A Delsarte–Yudin test of the harmonic frame {0, 1, 4, 9, 16} modulo 20 as a ground state of exp(−r²) on ℂP⁴

N = 20 pure states of a system with 5 levels act as classical particles. Unit vectors x and y have the distance r = √(1 − |⟨x,y⟩|²). The energy E sums exp(−r²) over all 190 pairs, and E₀ is its minimum. The candidate is the states with amplitudes ω^(ja)/√5, where ω = exp(2πi/20), a runs over 0, 1, 4, 9, 16, and j = 0, …, 19.

Bounds are rounded outwards (lower ones down, upper ones up). Unlike other decimals, differences from a bound (also as percentages) use its printed value, and shares of the slack are rounded so that they add up.

Among the a, the differences 1, 2, …, 10 modulo 20 occur 1, 0, 1, 2, 2, 0, 1, 2, 1, 0 times. So |Σ ω^(ja)|² = 3, 1, 3, 5, 13, 1, 3, 5, 3, 1 for j = 1, …, 10, and dividing by 25 gives the squared overlaps.

With t = |⟨x,y⟩|², a pair has f(t) = exp(t − 1). The zonal polynomials of ℂP⁴ are P₁ = (5t − 1)/4, P₂ = (21t² − 12t + 1)/10, P₃ = (84t³ − 84t² + 21t − 1)/20, … Decimals are calculated from unrounded values, and then rounded.
t | partners n | f | P₁ | P₂ | P₃
1/25 | 5 | 0.382893 | −1/5 | 173/3125 | −1129/78125
3/25 | 8 | 0.414783 | −1/10 | −43/3125 | 3559/156250
1/5 | 4 | 0.449329 | 0 | −7/125 | 16/625
13/25 | 2 | 0.618783 | 2/5 | 137/3125 | −3838/78125
So E/N = ½ Σ n f = 4.13381. The candidate's structure factors S_k = 1 + Σ n P_k are S₁ = 0, S₂ = 644/625, S₃ = 17408/15625, so it's a 1-design. Any configuration's S_k are sums of squares, and for h = Σ c_k P_k,
2E/N = 20c₀ − h(1) + Σ n (f − h) + Σ_(k≥1) c_k S_k.
A bound needs h ≤ f and c₁, c₂, … ≥ 0.

Interpolating f at its own 1/25, 1/25, 3/25, 3/25, 1/5, 1/5, 13/25, 13/25 gives Newton coefficients 0.382893, 0.382893, 0.196655, 0.0664305, 0.0170134, 0.00345758, 0.000610867, 9.11232×10⁻⁵, and h = 0.455716 + 0.396819 P₁ + 0.123635 P₂ + 0.0212066 P₃ + 0.00240845 P₄ + 0.000200162 P₅ + (1.27640×10⁻⁵) P₆ + (5.62257×10⁻⁷) P₇. It proves E₀/N ≥ 4.0571, and misses the candidate by (c₂S₂ + c₃S₃ + c₄S₄ + c₅S₅ + c₆S₆ + c₇S₇)/2 ≈ 0.077.

With S₁ = 0 the 19 partners have the mean t = 3/19, so Jensen's inequality suggests a tangent there. At t = 3/19, f = 0.430803 and f′ = 0.430803, so the tangent is h = 0.448942 + 0.344642 P₁. The slack f − h = (t − 3/19)² f⁽²⁾(ξ)/2 is nonnegative, like every derivative of f. Hence E₀/N ≥ (20c₀ − h(1))/2 ≈ (20 × 0.448942 − 0.793584)/2, and
4.0926 ≤ E₀/N ≤ 4.1339.

These bounds differ by 0.0413, which is 21% of the 0.195 saved over random positions. Of the slack, 17.5% comes from t = 1/25, 2.9% from t = 3/25, 1.9% from t = 1/5 and 77.7% from t = 13/25. The candidate is not a ground state: numerical descent reaches a verified E/N ≤ 4.0928, which is below the candidate's E/N by 0.0410, or 99% of the gap. So 4.0926 ≤ E₀/N ≤ 4.0928.